Positive operators on two qubits: is (A + B)² ≥ A²?

X, Y, Z are Pauli matrices, and a string is a product of them. Show that A and B are nonnegative, and decide whether (A + B)² ≥ A², as it would be for numbers.
  (a) A = 7 − Z₁ + 3X₂ − 3X₁X₂; B = 6 − 2Z₁X₂ + 4Z₁Z₂ − Y₁Y₂
  (b) A = 7 + Z₁ − 3X₂ − 2X₁X₂; B = 8 + 4Z₁X₂ + 4Z₁Z₂ + 2Y₁Y₂
  (c) A = 8 − 2Z₁ − 4X₂ + 3X₁X₂; B = 6 − Z₁X₂ + 4Z₁Z₂ + Y₁Y₂
  (d) A = 6 + Z₁ − 4X₂ − X₁X₂; B = 4 + Z₁X₂ − Z₁Z₂ + 2Y₁Y₂

Bounds are rounded outwards (lower ones down, upper ones up).

(a) A sum Σ aP of mutually anticommuting strings squares to Σ a², so it is at least −√(Σ a²). Splitting the terms into such groups,
  −Z₁ − 3X₁X₂ ≥ −√(1 + 9) = −√10
  3X₂ ≥ −3
and A ≥ 4 − √10 ≥ 0.83. Likewise
  −2Z₁X₂ + 4Z₁Z₂ ≥ −√(4 + 16) = −2√5
  −Y₁Y₂ ≥ −1
and B ≥ 5 − 2√5 ≥ 0.52. If A and B commuted, that would settle it. But AB − BA = −2iX₁Y₂ − 24iZ₁Y₂ − 6iY₁Z₂ − 12iY₁.

Anticommuting pairs drop out of the symmetric product: AB + BA = 84 + 40X₂ − 8Z₂ − 24Z₁ + 10Y₁Y₂ + 50Z₁Z₂ − 36X₁X₂ − 28Z₁X₂, and B² = 57 + 4X₁Z₂ − 24Z₁X₂ + 8X₁X₂ + 48Z₁Z₂ − 12Y₁Y₂. The question is whether M = (A + B)² − A² = AB + BA + B² = 141 + 2H is nonnegative, where H = 20X₂ − 4Z₂ − 12Z₁ − Y₁Y₂ + 49Z₁Z₂ − 14X₁X₂ − 26Z₁X₂ + 2X₁Z₂.

Take the state (unnormalized, with Z = 1 on ↑):
  3|↑↓⟩ + 3|↓↑⟩ − |↓↓⟩ on sites 1 and 2, with ⟨Z₁⟩ = ⟨Z₂⟩ = −1/19, ⟨X₂⟩ = −6/19, ⟨X₁X₂⟩ = ⟨Y₁Y₂⟩ = 18/19, ⟨X₁Z₂⟩ = ⟨Z₁X₂⟩ = 6/19, ⟨Z₁Z₂⟩ = −17/19
This gives ⟨H⟩ = 20·(−6/19) − 4·(−1/19) − 12·(−1/19) − 18/19 + 49·(−17/19) − 14·(18/19) − 26·(6/19) + 2·(6/19) = −1351/19 ≤ −71.1052. Then ⟨M⟩ = 141 + 2·(−1351/19) = −23/19 ≤ −1.2105, so the inequality is false. M's least eigenvalue (uncertified) is about −1.228.

(b) Grouping the terms,
  Z₁ − 2X₁X₂ ≥ −√(1 + 4) = −√5
  −3X₂ ≥ −3
and A ≥ 4 − √5 ≥ 1.76. Likewise
  4Z₁X₂ + 4Z₁Z₂ ≥ −√(16 + 16) = −4√2
  2Y₁Y₂ ≥ −2
and B ≥ 6 − 4√2 ≥ 0.34. But AB − BA = −4iX₁Y₂ + 24iZ₁Y₂ − 12iY₁Z₂ + 16iY₁.

Now AB + BA = 112 − 40X₂ + 8Z₂ − 8Z₁ + 44Y₁Y₂ + 64Z₁Z₂ − 32X₁X₂ + 56Z₁X₂, and B² = 100 + 16X₁Z₂ + 64Z₁X₂ − 16X₁X₂ + 64Z₁Z₂ + 32Y₁Y₂. The question is whether M = AB + BA + B² = 212 + 4H is nonnegative, where H = −10X₂ + 2Z₂ − 2Z₁ + 19Y₁Y₂ + 32Z₁Z₂ − 12X₁X₂ + 30Z₁X₂ + 4X₁Z₂.

Take the state:
  2|↑↑⟩ − 4|↑↓⟩ + 7|↓↑⟩ + 4|↓↓⟩ on sites 1 and 2, with ⟨Z₁⟩ = ⟨Z₁Z₂⟩ = −9/17, ⟨X₂⟩ = 8/17, ⟨Z₂⟩ = 21/85, ⟨X₁X₂⟩ = −8/17, ⟨X₁Z₂⟩ = 12/17, ⟨Y₁Y₂⟩ = ⟨Z₁X₂⟩ = −72/85
This gives ⟨H⟩ = −10·(8/17) + 2·(21/85) − 2·(−9/17) + 19·(−72/85) + 32·(−9/17) − 12·(−8/17) + 30·(−72/85) + 4·(12/17) = −4516/85 ≤ −53.1294. Then ⟨M⟩ = 212 + 4·(−4516/85) = −44/85 ≤ −0.5176, so the inequality is false. M's least eigenvalue is about −0.734.

(c) Grouping the terms,
  −2Z₁ + 3X₁X₂ ≥ −√(4 + 9) = −√13
  −4X₂ ≥ −4
and A ≥ 4 − √13 ≥ 0.39. Likewise
  −Z₁X₂ + 4Z₁Z₂ ≥ −√(1 + 16) = −√17
  Y₁Y₂ ≥ −1
and B ≥ 5 − √17 ≥ 0.87. But AB − BA = 4iX₁Y₂ + 32iZ₁Y₂ − 8iY₁Z₂ + 6iY₁.

Now AB + BA = 96 − 44X₂ − 16Z₂ − 16Z₁ − 8Y₁Y₂ + 58Z₁Z₂ + 36X₁X₂ − 16Z₁X₂, and B² = 54 − 2X₁Z₂ − 12Z₁X₂ − 8X₁X₂ + 48Z₁Z₂ + 12Y₁Y₂. The question is whether M = AB + BA + B² = 150 + 2H is nonnegative, where H = −22X₂ − 8Z₂ − 8Z₁ + 2Y₁Y₂ + 53Z₁Z₂ + 14X₁X₂ − 14Z₁X₂ − X₁Z₂.

Take the state:
  |↑↑⟩ + 3|↑↓⟩ − 2|↓↑⟩ on sites 1 and 2, with ⟨Z₁⟩ = ⟨X₂⟩ = ⟨Z₁X₂⟩ = 3/7, ⟨Z₂⟩ = ⟨X₁Z₂⟩ = −2/7, ⟨X₁X₂⟩ = ⟨Y₁Y₂⟩ = ⟨Z₁Z₂⟩ = −6/7
This gives ⟨H⟩ = −22·(3/7) − 8·(−2/7) − 8·(3/7) + 2·(−6/7) + 53·(−6/7) + 14·(−6/7) − 14·(3/7) + 2/7 = −528/7 ≤ −75.4285. Then ⟨M⟩ = 150 + 2·(−528/7) = −6/7 ≤ −0.8571, so the inequality is false. M's least eigenvalue is about −1.880.

(d) Grouping the terms,
  Z₁ − X₁X₂ ≥ −√(1 + 1) = −√2
  −4X₂ ≥ −4
and A ≥ 2 − √2 ≥ 0.58. Likewise
  Z₁X₂ − Z₁Z₂ ≥ −√(1 + 1) = −√2
  2Y₁Y₂ ≥ −2
and B ≥ 2 − √2 ≥ 0.58. But AB − BA = −4iX₁Y₂ − 8iZ₁Y₂ − 16iY₁Z₂ + 2iY₁.

Now AB + BA = 48 − 30X₂ − 2Z₂ + 22Y₁Y₂ − 8Z₁Z₂ − 8X₁X₂ + 12Z₁X₂, and B² = 22 + 4X₁Z₂ + 8Z₁X₂ + 4X₁X₂ − 8Z₁Z₂ + 16Y₁Y₂. The question is whether M = AB + BA + B² = 70 + 2H is nonnegative, where H = −15X₂ − Z₂ + 19Y₁Y₂ − 8Z₁Z₂ − 2X₁X₂ + 10Z₁X₂ + 2X₁Z₂.

Take the state:
  5|↑↑⟩ − |↑↓⟩ + 4|↓↑⟩ + 7|↓↓⟩ on sites 1 and 2, with ⟨X₂⟩ = 46/91, ⟨Z₂⟩ = −9/91, ⟨X₁X₂⟩ = 62/91, ⟨X₁Z₂⟩ = 54/91, ⟨Y₁Y₂⟩ = −6/7, ⟨Z₁X₂⟩ = −66/91, ⟨Z₁Z₂⟩ = 57/91
This gives ⟨H⟩ = −15·(46/91) + 9/91 + 19·(−6/7) − 8·(57/91) − 2·(62/91) + 10·(−66/91) + 2·(54/91) = −3295/91 ≤ −36.2087. Then ⟨M⟩ = 70 + 2·(−3295/91) = −220/91 ≤ −2.4175, so the inequality is false. M's least eigenvalue is about −2.551.